Inner projections for two particles in a three-dimensional trap, with Rydberg-dressed repulsion

Two particles in ℝ³ have H = ½(p₁² + p₂² + r₁² + r₂²) + V in oscillator units, with V = 300/(64 + r⁶) at distance r. E is the second level with relative angular momentum 0 (as for bosons) and an unexcited centre of mass.

Bounds are rounded outwards (lower ones down, upper ones up). Gaps come from the printed numbers.

Write the state as f(r) times the free exp(−r²/4). On f, H = 3 + K + V, and means ⟨…⟩ have the weight r² exp(−r²/2). Here Krᵏ = k rᵏ − k(k + 1) rᵏ⁻², so Kr² = −6 + 2r², Kr³ = −12r + 3r³ and Kr⁴ = −20r² + 4r⁴. Its levels are 0, 2, 4, 6, … ⟨Krᵏ⟩ = 0 and ⟨r⟩ = μ = 2√(2/π) ≈ 1.595769 give ⟨r²⟩ = 3, ⟨r³⟩ = 4μ, ⟨r⁴⟩ = 15, ⟨r⁵⟩ = 24μ, ⟨r⁶⟩ = 105, ⟨r⁷⟩ = 192μ, ⟨r⁸⟩ = 945, ⟨r⁹⟩ = 1920μ, ⟨r¹⁰⟩ = 10395, ⟨r¹¹⟩ = 23040μ, ⟨r¹²⟩ = 135135, ⟨r¹³⟩ = 322560μ and ⟨r¹⁴⟩ = 2027025.

Schwarz's inequality gives V ≥ |g⟩⟨g|/⟨g²/V⟩ for any g. Choosing g = (K − ε)f makes this weaker repulsion solvable: it lifts as many of K's levels above ε as the quadratic form G = ⟨fg⟩ + ⟨g²/V⟩ has negative directions. Try f = 1 − (1/3)r², with Kf = 2 − (2/3)r² and 1/V = (64 + r⁶)/300:
⟨f²⟩ = ⟨1 − (2/3)r² + (1/9)r⁴⟩ = 1 − 2 + 5/3 = 2/3
⟨(64 + r⁶)f²⟩ = ⟨64 − (128/3)r² + (64/9)r⁴ + r⁶ − (2/3)r⁸ + (1/9)r¹⁰⟩ = 2018/3.
So G = (1009/450)(ε − 2)² − (2/3)(ε − 2), negative from 2.000 to 2.297. Hence E − 3 ≥ 2.297.

At ε = 3.912, one of two levels must be lifted:
f = 1 − 0.08148r² + 0.457r³ − 0.1733r⁴
g ≈ −3.42312 − 5.484r + 3.62179r² − 0.416784r³ − 0.0152504r⁴ (used unrounded)
⟨fg⟩ ≈ −5.807634
⟨g²/V⟩ ≈ 5.807211.
G ≈ −0.000423 < 0, so E − 3 ≥ 3.912. Bazley's projection on 2, 3, 4, 8 and 16 of K's eigenfunctions gives 3.460, 3.842, 3.849, 3.9662 and 3.97164.

Building f from the first n of 1, r², r³, …, with Rayleigh–Ritz in the same, encloses E − 3. Gaps are relative to V's shift of this level, about 1.97.
n | lower | upper | gap | time
3 | 3.55 | 4.18 | 32% | 9 ms
4 | 3.912 | 3.976 | 3.2% | 10 ms
6 | 3.951 | 3.974 | 1.2% | 20 ms
8 | 3.9693 | 3.9722 | 0.15% | 30 ms
12 | 3.97160 | 3.97201 | 0.021% | 70 ms
16 | 3.971941 | 3.971998 | 0.0029% | 0.12 s
24 | 3.9719958 | 3.9719970 | 6.1×10⁻⁵% | 0.29 s
So 6.9719958 ≤ E ≤ 6.9719970.